Weighted clusters for the transverse-field Ising ferromagnet on a 1/3-depleted body-centred cubic lattice, J = (−1, −1, −0.8), h = 3.5

Spins 1/2 with Pauli matrices X, Y, Z sit on an infinite body-centred cubic lattice with 1/3 of its sites removed. Its 3D cell has four sites (A1, A2, B, C), and B(0,−1,0) is B shifted by (0,−1,0) cells. Each cell's ten bonds form three symmetry classes:
class 1, J₁ = −1: A1–B, A1–B(0,−1,0), A2–B, A2–B(0,−1,0) (making one-dimensional strands)
class 2, J₂ = −1: A1–C, A1–C(−1,0,0), A2–C, A2–C(−1,0,0) (making one-dimensional strands)
class 3, J₃ = −0.8: A1–A2(0,0,−1), A1–A2(−1,0,−1) (making chains)
H = Σ J ZᵢZⱼ − h Σ Xᵢ counts each bond once, with h = 3.5. Bound the ground-state energy per site, e.

Bounds are rounded outwards (lower ones down, upper ones up). Unless stated otherwise, gaps and percentages come from the printed numbers.

Let z₁, z₂, z₃ be the means of ⟨ZZ⟩ over each class and x(A), x(B), x(C) those of ⟨X⟩ over each letter's sites. Then e = −z₁ − z₂ − 0.4 z₃ − 1.75 x(A) − 0.875 x(B) − 0.875 x(C). A site's X term anticommutes with its half of its bonds, of norm 2.8 at an A site, 2 at a B site and 2 at a C site. Their squares add, so e ≥ −(1/2)√(3.5² + 2.8²) − (1/4)√(3.5² + 2²) − (1/4)√(3.5² + 2²) ≥ −4.2567.

Any state bounds e from above. These repeat a unit along the given cell vectors, perhaps with commuting or disjoint gates on top, so that interval arithmetic can evaluate them on the infinite lattice.
optimized unit | repeated by | e ≤
four unentangled spins | (1,0,0) (0,1,0) (0,0,1) | −3.6882
four spins with 10 commuting gates exp(−iθSᶻSᶻ), one a bond, in local axes | (1,0,0) (0,1,0) (0,0,1) | −3.7293
one 16-site cluster | (2,0,0) (1,−1,1) (0,1,1) | −3.7160
one 16-site cluster joined by three 4-site and one 3-site gate | (2,0,0) (1,−1,1) (0,1,1) | −3.7288

For Anderson's cluster bound, spread one cell's total couplings, −4 for z₁, −4 for z₂, −1.6 for z₃, −7 for x(A), −3.5 for x(B) and −3.5 for x(C), over the matching terms in a cluster, to make an operator W. Averaged over its symmetry copies, ⟨W⟩ = 4e in the ground state, so e ≥ λ/4 for its lowest eigenvalue λ. The weights can be tuned, and other terms added with weights that cancel over equivalent places, since neither changes that average. These are five of 37 clusters tried with tuned weights, each the best trade-off of bound and simplicity in its size range, except IV, picked as a weaker contrast:
I, A1 with its six neighbours: A1, A2(0,0,−1), A2(−1,0,−1), B, B(0,−1,0), C, C(−1,0,0)
II, A1 with its six neighbours and two further sites: A1, B(0,−1,0), A2(0,0,−1), A2(−1,0,−1), B, C, C(−1,0,0), A2, A1(0,−1,0)
III, A1 with its six neighbours and four further sites: A1, B(0,−1,0), A2(0,0,−1), A2(−1,0,−1), B, C, C(−1,0,0), A2, A1(0,−1,0), A1(1,0,0), A1(−1,0,0)
IV, C with its four neighbours and six further sites: C, A1, A2, A1(1,0,0), A2(1,0,0), A2(0,0,−1), A1(1,0,1), B, B(1,0,0), B(0,−1,0), B(1,−1,0)
V, a class-1 square with six of its ten neighbours and four further sites: A1, B, A2, B(0,−1,0), C, C(−1,0,0), A1(0,0,1), A2(0,0,−1), A1(1,0,1), A2(−1,0,−1), A1(1,0,0), A1(−1,0,0), A2(1,0,0), A2(−1,0,0)

The table has certified lower bounds on e, with the number of free weights in brackets. The gap is from a row's best bound to the best trial state's energy, relative to that energy's magnitude, 3.7293.
cluster | sites | bonds by class | equal weights | tuned weights | added pair terms | added three-site terms | gap | seconds
I | 7 | 2+2+2 | −4.1011 | −3.8467 (1) | none free | none free | 3.1% | 0.2
II | 9 | 5+4+2 | −3.9586 | −3.8092 (9) | −3.8070 (25) | −3.8069 (117) | 2.1% | 6
III | 11 | 5+6+4 | −3.9097 | −3.7928 (12) | −3.7861 (38) | not run | 1.5% | 5
IV | 11 | 8+4+4 | −3.8483 | −3.8133 (1) | none free | none free | 2.3% | 0.8
V | 14 | 4+8+8 | −3.9688 | −3.7822 (4) | −3.7750 (17) | not run | 1.2% | 25
On V, tuned weights close 78% of the gap from −3.9688 and added pair terms 3.0%.

Number the sites of III from 1 to 11. Each row's terms share its weight evenly.
for | terms | equal weight | mean in a ground state of that W | tuned weight
z₁ | 1–2 | −0.8 | 0.524 | −1.5
z₁ | 1–5 | −0.8 | 0.493 | −1.1
z₁ | 2–8 | −0.8 | 0.515 | −0.6
z₁ | 2–9 | −0.8 | 0.370 | −0.5
z₁ | 5–8 | −0.8 | 0.486 | −0.3
z₂ | 1–6, 1–7 | −4/3 | 0.480 | −2.5
z₂ | 6–8, 7–8 | −4/3 | 0.467 | −0.9
z₂ | 6–10, 7–11 | −4/3 | 0.347 | −0.6
z₃ | 1–3, 1–4 | −0.8 | 0.348 | −1.6
z₃ | 3–10, 4–11 | −0.8 | 0.291 | 0
x(A) | 1 | −1 | 0.612 | −4.9
x(A) | 3, 4 | −2 | 0.912 | −0.8
x(A) | 8 | −1 | 0.659 | −1
x(A) | 9 | −1 | 0.913 | −0.1
x(A) | 10, 11 | −2 | 0.897 | −0.2
x(B) | 2 | −1.75 | 0.779 | −2.4
x(B) | 5 | −1.75 | 0.831 | −1.1
x(C) | 6, 7 | −3.5 | 0.821 | −3.5
Equal weights let x(A) be 0.612 on site 1 but 0.913 on the equivalent site 9. Tuning gives these two terms the weights −4.9 and −0.10, and both means become 0.809 in a mixture of the tuned W's lowest states. With these rounded weights, interval Cholesky factorization proves W ≥ −15.1739, so e ≥ −3.7935. The table's −3.7928 comes from a separate certificate, with the weights tuned to seven decimals.

That optimum still tells apart operators that the lattice makes equivalent. Added terms equalize the sets (a) and (b) in turn, each the best of up to four tried, using two of the 26 further free weights.
set | added terms | mean just before its turn | weight
(a) | Z₁Z₁₀, Z₁Z₁₁ | 0.310 | −0.358
(a) | Z₃Z₄ | 0.410 | 0.358
(b) | Y₁Y₁₀, Y₁Y₁₁ | −0.021 | −0.141
(b) | Y₃Y₄ | 0.013 | 0.141
The 18 earlier weights are now −1.523, −1.131, −0.581, −0.449, −0.316, −2.557, −0.863, −0.58, −1.632, 0.032, −5.251, −0.231, −1.012, −0.148, −0.358, −2.335, −1.165, −3.5. With this rounding, W ≥ −15.1569, so e ≥ −3.7893, a gain of 0.0042. With unrounded weights, the two steps bring 75% and 25% of the gain. The table's −3.7861 comes from a separate certificate, with all 38 free weights tuned to seven decimals.

The best lower bound is the table's entry for V with added pair terms, whose certificate isn't printed. So −3.7750 ≤ e ≤ −3.7293, which is 0.0411 to 0.0868 below the unentangled state's −3.6882. Quantum Monte Carlo on 864 sites at temperature 1/10 gives an uncertified −3.7341 ± 0.0009, 89% of the way from the lower bound to the upper.
uncertified mean | optimum of cluster V | best trial state | difference × coefficient in e
z₁ | 0.3705 | 0.4188 | −0.0483
z₂ | 0.3452 | 0.4188 | −0.0736
z₃ | 0.3548 | 0.4555 | −0.0403
x(A) | 0.8087 | 0.7403 | 0.1197
x(B) | 0.8626 | 0.8080 | 0.0478
x(C) | 0.8542 | 0.8080 | 0.0404
The last column adds up to 0.0457, which is cluster V's gap.

Retuning cluster III, without added terms, at other values of h gives these bounds, beside some of its uncertified means:
h | e ≥ | x(A) | x(B) | x(C)
0.5 | −2.4268 | 0.09 | 0.12 | 0.12
1.5 | −2.6422 | 0.28 | 0.37 | 0.37
2.5 | −3.0836 | 0.52 | 0.62 | 0.62
4.5 | −4.6881 | 0.92 | 0.95 | 0.95
5.5 | −5.6410 | 0.96 | 0.97 | 0.97
7.5 | −7.5960 | 0.98 | 0.99 | 0.99
Used as a trial state at another h, the original ground state has energy e + (−0.5 x(A) − 0.25 x(B) − 0.25 x(C))(h − 3.5), which can't be below that row's bound. Since e ≤ −3.7293, h = 5.5 gives 0.5 x(A) + 0.25 x(B) + 0.25 x(C) ≤ (−5.6410 + 3.7293)/(−2) ≤ 0.956 and h = 2.5 gives 0.5 x(A) + 0.25 x(B) + 0.25 x(C) ≥ (−3.0836 + 3.7293)/1 ≥ 0.645.